Density-matrix conditions for an 11-site piece of the triangular lattice in the Hubbard model

The sites, with one orbital each, lie on a triangular grid:

   1
 2   3       4
   5   6   7   8
 9  10
  11

The 17 nearest-neighbour bonds are 1–2–3, 5–6–7–8, 9–10–11, 1–3, 2–5, 3–5, 3–6, 4–7, 4–8, 5–9, 5–10, 6–10 and 9–11. The Hamiltonian is H = −t Σ hᵢⱼ + Σ εᵢnᵢ + U Σ nᵢ↑nᵢ↓, where hᵢⱼ = Σσ (c†ᵢσ cⱼσ + h.c.) hops along a bond. Here t = 1 and U = 12, so energies are in units of t. The site energy εᵢ is −3 on site 5, and 0 elsewhere.

We bound E₀, the lowest energy of this finite lattice model with nine electrons and any spin, by minimizing ⟨H⟩ under conditions that every two-electron density matrix obeys. The dual solutions are verified in interval arithmetic.

Bounds are rounded outwards (lower ones down, upper ones up). Gaps, gains and their percentages come from the printed numbers.

The one-electron levels are −4.800, −2.138, −2, −1, −0.488, 1 (four times), 1.340 and 2.087, so nine free electrons leave an open shell, with one in the orbital at −0.488. The best determinant found gives E₀ ≤ −8.248 and a Lanczos vector of spin 1/2 over 152,460 determinants gives E₀ ≤ −10.471, a correlation energy of 2.223.

Averaged over spin rotations and the four permutations of the sites that preserve H, the one- and two-electron density matrices have 1495 distinct entries, which fix ⟨H⟩ and are tied by ⟨Σnᵢ⟩ = 9 and ⟨c†c(Σnᵢ − 9)⟩ = 0. Condition D asks for ⟨A†A⟩ ≥ 0 for every combination A of products cc, which gives blocks of 66 singlet and 55 triplet pairs. Alone, it lets all 36 electron pairs take the ground state of two electrons with the one-body terms divided by 8. That energy is at least −0.9489 for a singlet and −0.8674 for a triplet, so E₀ ≥ 36×(−0.9489) = −34.1604. This puts 7.52 electrons in one orbital.

Q does the same for c†c†, and G for c†c less a constant, with 121 charge and 121 spin operators. T1 and T2 ask for ⟨A†A + AA†⟩ ≥ 0 with A made of ccc or of c†cc, in which three-electron terms cancel. Here their terms lie on at most two sites or on one of the 27 connected triples. Symmetry splits the blocks further.

conditions | largest block | seconds | E₀ ≥ | gap/correlation energy
DQ | 35 | 2.8 | −16.069 | 252%
DG | 59 | 4.0 | −12.884 | 109%
DQG | 59 | 5.6 | −12.476 | 90%
DQG + T1 | 80 | 10 | −11.930 | 66%
DQG + T2 terms within a bond | 64 | 5.5 | −12.189 | 77%
DQG + T2 terms on any two sites | 163 | 8.7 | −11.706 | 56%
DQG + T1 + T2 | 247 | 14 | −11.330 | 39%
DQG at Sᶻ = ½, without the spin average | 117 | 43 | −12.335 | 84%

The optima found violate the missing conditions by these lowest eigenvalues, for A with a unit vector of coefficients over distinct products of spin orbitals.

optimum | Q (singlet, triplet) | G (charge, spin) | T1 (spin ½, 3/2) | T2 (spin ½, 3/2)
D | −3.3, −3.3 | −9.0, −26 | −3.1, −3.0 | −21, −22
DQ | imposed | −0.53, −0.77 | −0.14, −0.073 | −0.75, −0.76
DG | −0.065, −0.0043 | imposed | −0.072, −0.029 | −0.098, −0.062
DQG | imposed | imposed | −0.075, −0.014 | −0.097, −0.066
DQG + T1 | imposed | imposed | imposed | −0.053, −0.059

A most violated T2 operator at the DQG optimum has 1%, 75% and 24% of its weight on one, two and three sites. Of the 1.146 that T1 and T2 gain together, T1 alone brings 48% and T2 within bonds 25%. Taking one block out of DQG lowers its unrounded bound by 4.314 for D's singlets, 0.766 for G's spin block, 0.407 for Q's singlets, 0.044 for G's charge block and 0.021 for D's triplets, and by under 0.001 for Q's triplets. Some of the uncertified optimal moments compare with the symmetry-averaged trial state's as follows.

moment | DQ | DQG | all five | trial state
⟨n₁⟩ | 0.826 | 0.848 | 0.858 | 0.825
⟨n₂⟩ | 0.800 | 0.805 | 0.805 | 0.790
⟨n₃⟩ | 0.782 | 0.767 | 0.751 | 0.697
⟨n₄⟩ | 0.797 | 0.813 | 0.822 | 0.887
⟨n₅⟩ | 0.935 | 0.942 | 0.943 | 0.968
⟨n₁↑n₁↓⟩ | 0.003 | 0.008 | 0.012 | 0.013
⟨n₂↑n₂↓⟩ | 0.002 | 0.009 | 0.014 | 0.016
⟨n₃↑n₃↓⟩ | 0.002 | 0.009 | 0.015 | 0.017
⟨n₄↑n₄↓⟩ | 0.002 | 0.009 | 0.014 | 0.014
⟨n₅↑n₅↓⟩ | 0.018 | 0.034 | 0.041 | 0.042
⟨h₁₂⟩ | 1.082 | 0.747 | 0.684 | 0.785
⟨h₁₃⟩ | 0.840 | 0.708 | 0.663 | 0.685
⟨h₂₃⟩ | 0.938 | 0.735 | 0.702 | 0.734
⟨h₂₅⟩ | 0.472 | 0.510 | 0.491 | 0.322
⟨h₃₅⟩ | 0.641 | 0.517 | 0.516 | 0.461
⟨S₁·S₂⟩ | −0.728 | −0.283 | −0.273 | −0.380
⟨S₁·S₃⟩ | −0.396 | −0.209 | −0.183 | −0.135
⟨S₂·S₃⟩ | −0.510 | −0.176 | −0.167 | −0.130
⟨S₂·S₅⟩ | −0.128 | −0.119 | −0.141 | −0.078
natural occupation 4 | 1.774 | 1.308 | 1.246 | 1.395
natural occupation 5 | 0.749 | 0.933 | 0.907 | 0.956
natural occupation 6 | 0.170 | 0.385 | 0.438 | 0.501

As the electron number N varies, the first three rungs give these lower bounds.

N | best determinant | trial spin | E₀ ≤ | DQ | DG | DQG | last gap/correlation energy
5 | −11.207 | 1/2 | −12.574 | −14.173 | −13.110 | −12.990 | 30%
6 | −10.690 | 0 | −13.290 | −15.795 | −13.877 | −13.762 | 18%
7 | −10.122 | 1/2 | −13.014 | −16.518 | −14.061 | −13.898 | 31%
8 | −9.537 | 0 | −12.358 | −16.710 | −13.770 | −13.542 | 42%
9 | −8.248 | 1/2 | −10.471 | −16.069 | −12.884 | −12.476 | 90%
10 | −6.894 | 0 | −8.383 | −14.339 | −10.923 | −10.618 | 150%
11 | −5.164 | 1/2 | −5.867 | −10.584 | −7.224 | −6.975 | 158%